Two-electron density-matrix bounds for the pentalene radical anion (C₈H₆⁻), (11e, 10o)

The model geometry is planar D2h, with these bond lengths in Å: C1–C2, C1–C8, C4–C5, C5–C6 1.40; C2–C3, C3–C4, C6–C7, C7–C8 1.41; C3–C7 1.42; C1–H1, C5–H4 1.08; C2–H2, C4–H3, C6–H5, C8–H6 1.08. Angles: C1–C2–C3 107°, H2–C2–C3 127°. H is the Coulomb Hamiltonian of 11 electrons in the 10 natural orbitals of a ²Au CASSCF/6-31G solution, with 22 inner orbitals (7 ag, 4 b₃g, 6 b₁u, 5 b₂u) kept full. This finite model is defined by its integrals in double precision, and its lower bounds say nothing about the continuum.

Orbitals (D2h labels; main atomic weights):
1 (ag): σ(C3–C7); C3/C7 2p 80%, C3/C7 2s 16%
2 (b₃u): π(C–C); C3/C7 2p 66%, C2/C4/C6/C8 2p 31%
3 (b₁g): π(C–C); C2/C4/C6/C8 2p 68%, C3/C7 2p 31%
4 (b₂g): π(C–C); C2/C4/C6/C8 2p 51%, C1/C5 2p 49%
5 (b₃u): π(C–C); C1/C5 2p 65%, C3/C7 2p 19%
6 (au): nonbonding π; C2/C4/C6/C8 2p 98%
7 (b₂g): π*(C–C); C1/C5 2p 50%, C2/C4/C6/C8 2p 49%
8 (b₁g): π*(C–C); C3/C7 2p 68%, C2/C4/C6/C8 2p 30%
9 (b₃u): π*(C–C); C2/C4/C6/C8 2p 54%, C1/C5 2p 31%
10 (b₂u): σ*(C3–C7); C3/C7 2p 64%, C3/C7 2s 32%

The determinant Φ with occupations |2222210000⟩ and unpaired spins up lies at −306.2183 hartree. E is H's lowest doublet eigenvalue, in millihartree (mEh) from there, and −E will be called the correlation energy. How closely does each positivity condition bound E, and what does it forbid?

Energy bounds are rounded outwards (lower ones down, upper ones up). The gaps and percentages that follow come from the printed numbers, and are rounded down where marked ≥.

⟨H⟩ is linear in the one- and two-electron density matrices (the moments), so its minimum under conditions that every state obeys is a lower bound, here certified in interval arithmetic. The minimizing moments are called the optimum. With annihilators a, occupations n = a†a and their total N, ⟨B†B⟩ ≥ 0 for any linear combination B of monomials aa (D), a†a† (Q) or a†a (G). For aaa (T1) or a†aa (T2), the three-electron terms cancel in ⟨B†B + BB†⟩ ≥ 0. With S_z = S = 1/2, the sum rules are ⟨X(N↑ − 6)⟩ = ⟨X(N↓ − 5)⟩ = ⟨XS₊⟩ = 0 for X = 1 or a†a. They fix 15 ↑↑, 30 ↑↓ and 10 ↓↓ electron pairs, and 6, 20 and 10 hole pairs. The 1,136 distinct moments fill blocks of these sizes.
operators | Ag | B₁g | B₂g | B₃g | Au | B₁u | B₂u | B₃u
D, Q, ΔS_z = 0 | 20 | 10 | 6 | 14 | 6 | 16 | 18 | 10
D, Q, ΔS_z = ±1 | 5 | 5 | 3 | 7 | 3 | 8 | 9 | 5
G, ΔS_z = 0 | 40 | 20 | 12 | 28 | 12 | 32 | 36 | 20
G, ΔS_z = ±1 | 20 | 10 | 6 | 14 | 6 | 16 | 18 | 10
T1, ΔS_z = ±1/2 | 48 | 69 | 63 | 45 | 66 | 45 | 48 | 66
T1, ΔS_z = ±3/2 | 13 | 17 | 15 | 15 | 19 | 15 | 13 | 13
T2, ΔS_z = ±1/2 | 154 | 227 | 209 | 135 | 208 | 135 | 154 | 228
T2, ΔS_z = ±3/2 | 48 | 69 | 63 | 45 | 66 | 45 | 48 | 66

H couples Φ by V = 63 mEh to a function with occupations |2221211000⟩ that lies Δ = 494 above it, so those two alone reach about Δ/2 − √(V² + Δ²/4) = −7.9. Full CI (3,504 ²Au functions) gives a state Ψ with the leading weights |2222210000⟩ 0.861, |2221211000⟩ 0.018, |2212210100⟩ 0.016, |2221111010⟩ 0.013, |2222012000⟩ 0.0097, |2222110010⟩ 0.0061 and occupations 1.981, 1.972, 1.941, 1.941, 1.931, 1.006, 0.087, 0.063, 0.059, 0.019. Another doublet lies only about 49 mEh higher, so an optimum may resemble a mixture of states more than Ψ. Ψ proves E ≤ −116.379 and is numerically exact, so a lower bound's gap to that is its own slack. Among cheaper upper bounds, CISD (99 functions) gives −105.6, CISDT (511 functions) gives −111.5 and CISDTQ (1,495 functions) gives −116.03, with excitations counted by orbital occupations.

In the ladder, Pauli caps each spin orbital at one electron. An eigenvalue is the least value of a condition's mean square over B with coefficients of norm 1, and the last column has those below −10⁻⁵ of the next two conditions, at each optimum.
conditions | E ≥ | gap | gap over −E | seconds | eigenvalues
D | −4789 | 4672.621 | 4015% | 0.9 | Q −4.4, G −24
D+Pauli | −3751 | 3634.621 | 3123% | 0.7 | Q −1.0, G −7.7
DQ | −805 | 688.621 | 592% | 0.7 | G −2.6, T1 −0.48
DG | −163.5 | 47.121 | 40% | 1.2 | Q −0.050, T1 −0.051
DQG | −145.9 | 29.521 | 25% | 1.3 | T1 −0.024, T2 −0.030
DQG+T1 | −127.21 | 10.831 | 9.3% | 2.9 | T2 −0.0084
DQG+T2 | −117.822 | 1.443 | 1.2% | 19 | T1 −0.00077
DQG+T1+T2 | −117.728 | 1.349 | 1.2% | 22 | –

D alone lets orbital 1 [σ(C3–C7)] hold 5.39 electrons, and Pauli closes 22% of the D gap.

The D+Pauli optimum violates Q, for example on orbitals 1 [σ(C3–C7)] and 6 [nonbonding π]. For B = a†₁↓a†₆↑, B†B = (1−n₁↓)(1−n₆↑) = 1 − n₁↓ − n₆↑ + n₁↓n₆↑ has the mean 0.001 in Ψ, but −1.000 in that optimum. In all, Q closes 81% of the D+Pauli gap. Imposing this inequality alone gives E ≥ −3735, or 0.5% of the gain from Q. All of Q on these 2 orbitals gives E ≥ −3459, or 9.9% of that gain.

The DQ optimum violates G, for example on orbitals 9 [π*(C–C)] and 10 [σ*(C3–C7)]. For B = a†₉↑a₁₀↓, B†B = (1−n₉↑)n₁₀↓ = n₁₀↓ − n₉↑n₁₀↓ has the mean 0.009 in Ψ, but −0.207 in that optimum. In all, G closes 96% of the DQ gap. Imposing this inequality alone gains next to nothing. All of G on these 2 orbitals gains next to nothing.

The DG optimum violates Q, for example on orbitals 2, 4, 5 [π(C–C)] and 7, 9 [π*(C–C)]. Take B₁ = a†₅↓a†₇↑, B₂ = a†₂↓a†₇↑ and B₃ = a†₄↓a†₉↑.
rounded mean of | Ψ | DG
B₁†B₁ = (1−n₅↓)(1−n₇↑) = 1 − n₅↓ − n₇↑ + n₅↓n₇↑ | 0.019 | 0.102
B₂†B₂ = (1−n₂↓)(1−n₇↑) = 1 − n₂↓ − n₇↑ + n₂↓n₇↑ | 0.014 | 0.018
B₃†B₃ = (1−n₄↓)(1−n₉↑) = 1 − n₄↓ − n₉↑ + n₄↓n₉↑ | 0.026 | 0.002
B₁†B₂ = −(1 − n₇↑)a†₂↓a₅↓ | 0.000 | −0.045
B₁†B₃ = a₇↑a₅↓a†₄↓a†₉↑ = a†₄↓a†₉↑a₇↑a₅↓ | 0.014 | 0.013
B₂†B₃ = a₇↑a₂↓a†₄↓a†₉↑ = a†₄↓a†₉↑a₇↑a₂↓ | 0.008 | 0.011
For B = B₁ + 2B₂ − 2B₃, the last column gives ⟨B†B⟩ = 0.102 + 4×0.018 + 4×0.002 − 4×0.045 − 4×0.013 − 8×0.011 = −0.138, against 0.059 in Ψ. In all, Q closes 37% of the DG gap. Imposing this 3×3 block alone gains next to nothing. All of Q on these 5 orbitals gives E ≥ −158.7, or 27% of the gain from Q.

The DQG optimum violates T1, for example on orbitals 3, 4 [π(C–C)], 6 [nonbonding π] and 8, 9 [π*(C–C)]. Take B₁ = a₉↓a₈↓a₄↓ and B₂ = a₈↓a₆↓a₃↓ (braces are anticommutators).
rounded mean of | Ψ | DQG
{B₁†, B₁} = n₄↓n₈↓n₉↓ + (1−n₄↓)(1−n₈↓)(1−n₉↓) = 1 − n₄↓ − n₈↓ − n₉↓ + n₄↓n₈↓ + n₄↓n₉↓ + n₈↓n₉↓ | 0.029 | 0.035
{B₂†, B₂} = n₃↓n₆↓n₈↓ + (1−n₃↓)(1−n₆↓)(1−n₈↓) | 0.009 | 0.000
{B₁†, B₂} = −[n₈↓ + (1−n₈↓)]a†₄↓a†₉↓a₆↓a₃↓ = −a†₄↓a†₉↓a₆↓a₃↓ | −0.008 | −0.016
In the last column B₂ has a mean square of about zero, which by Cauchy–Schwarz leaves no room for such a cross term. For B = B₁ + 2B₂, ⟨B†B + BB†⟩ = 0.035 + 4×0.000 − 4×0.016 = −0.029, against 0.033 in Ψ. In all, T1 closes 63% of the DQG gap. Imposing this 2×2 block alone gains next to nothing. All of T1 on these 5 orbitals gives E ≥ −145.6, or 1.6% of the gain from T1.

The DQG optimum violates T2, for example on orbitals 4, 5 [π(C–C)] and 7, 9 [π*(C–C)]. Take B₁ = a†₇↑a₇↓a₄↓ and B₂ = a†₉↑a₇↓a₅↓.
rounded mean of | Ψ | DQG
{B₁†, B₁} = n₄↓(1−n₇↑)n₇↓ + (1−n₄↓)n₇↑(1−n₇↓) = n₇↑ − n₄↓n₇↑ + n₄↓n₇↓ − n₇↑n₇↓ | 0.027 | 0.019
{B₂†, B₂} = n₅↓n₇↓(1−n₉↑) + (1−n₅↓)(1−n₇↓)n₉↑ | 0.018 | 0.000
{B₁†, B₂} = −[n₇↓ + (1−n₇↓)]a†₄↓a†₉↑a₇↑a₅↓ = −a†₄↓a†₉↑a₇↑a₅↓ | −0.014 | −0.012
In the last column B₂ has a mean square of about zero, which by Cauchy–Schwarz leaves no room for such a cross term. For B = B₁ + 2B₂, ⟨B†B + BB†⟩ = 0.019 + 4×0.000 − 4×0.012 = −0.029, against 0.043 in Ψ. In all, T2 closes 95% of the DQG gap. Imposing this 2×2 block alone gains next to nothing. All of T2 on these 4 orbitals gives E ≥ −145.6, or 1.1% of the gain from T2.

The DQG+T1 optimum violates T2, for example on orbitals 1 [σ(C3–C7)], 4 [π(C–C)] and 10 [σ*(C3–C7)]. For B = a†₄↓a₁₀↓a₁↓, {B†, B} = n₁↓(1−n₄↓)n₁₀↓ + (1−n₁↓)n₄↓(1−n₁₀↓) = n₄↓ − n₁↓n₄↓ + n₁↓n₁₀↓ − n₄↓n₁₀↓ has the mean 0.0004 in Ψ, but −0.0008 in that optimum. In all, T2 closes 88% of the DQG+T1 gap. Imposing this inequality alone gains next to nothing. All of T2 on these 3 orbitals gains next to nothing.

The optima's moments, here and above, are uncertified. In this selection, n with no arrow counts both spins, and S is an orbital's spin.
rounded mean of | Ψ | DQG+T1+T2 | DQG+T1 | DQG | DQ
n₁ | 1.981 | 1.981 | 1.977 | 1.976 | 1.591
n₂ | 1.972 | 1.970 | 1.965 | 1.956 | 1.542
n₃ | 1.941 | 1.938 | 1.931 | 1.913 | 1.245
n₄ | 1.941 | 1.940 | 1.938 | 1.929 | 1.327
n₅ | 1.931 | 1.925 | 1.894 | 1.870 | 1.233
n₆ | 1.006 | 1.009 | 1.037 | 1.065 | 1.015
n₇ | 0.087 | 0.091 | 0.104 | 0.122 | 0.967
n₈ | 0.063 | 0.066 | 0.069 | 0.073 | 0.682
n₉ | 0.059 | 0.061 | 0.065 | 0.073 | 0.989
n₁₀ | 0.019 | 0.020 | 0.021 | 0.024 | 0.409
a†₇↑a†₇↓a₅↓a₅↑ | −0.098 | −0.100 | −0.109 | −0.133 | −0.212
a†₁₀↑a†₁₀↓a₁↓a₁↑ | −0.071 | −0.071 | −0.072 | −0.075 | −0.146
a†₇↑a†₇↓a₄↓a₄↑ | −0.065 | −0.065 | −0.067 | −0.072 | 0.178
S₇·S₉ | −0.013 | −0.013 | −0.012 | −0.011 | 0.107
S₄·S₅ | −0.010 | −0.010 | −0.010 | −0.009 | 0.237

So −117.728 ≤ E ≤ −116.379. CISD provably holds at least 105.6/145.9 ≥ 72.3% of the correlation energy by DQG, and 105.6/117.728 ≥ 89.6% by DQG+T1+T2.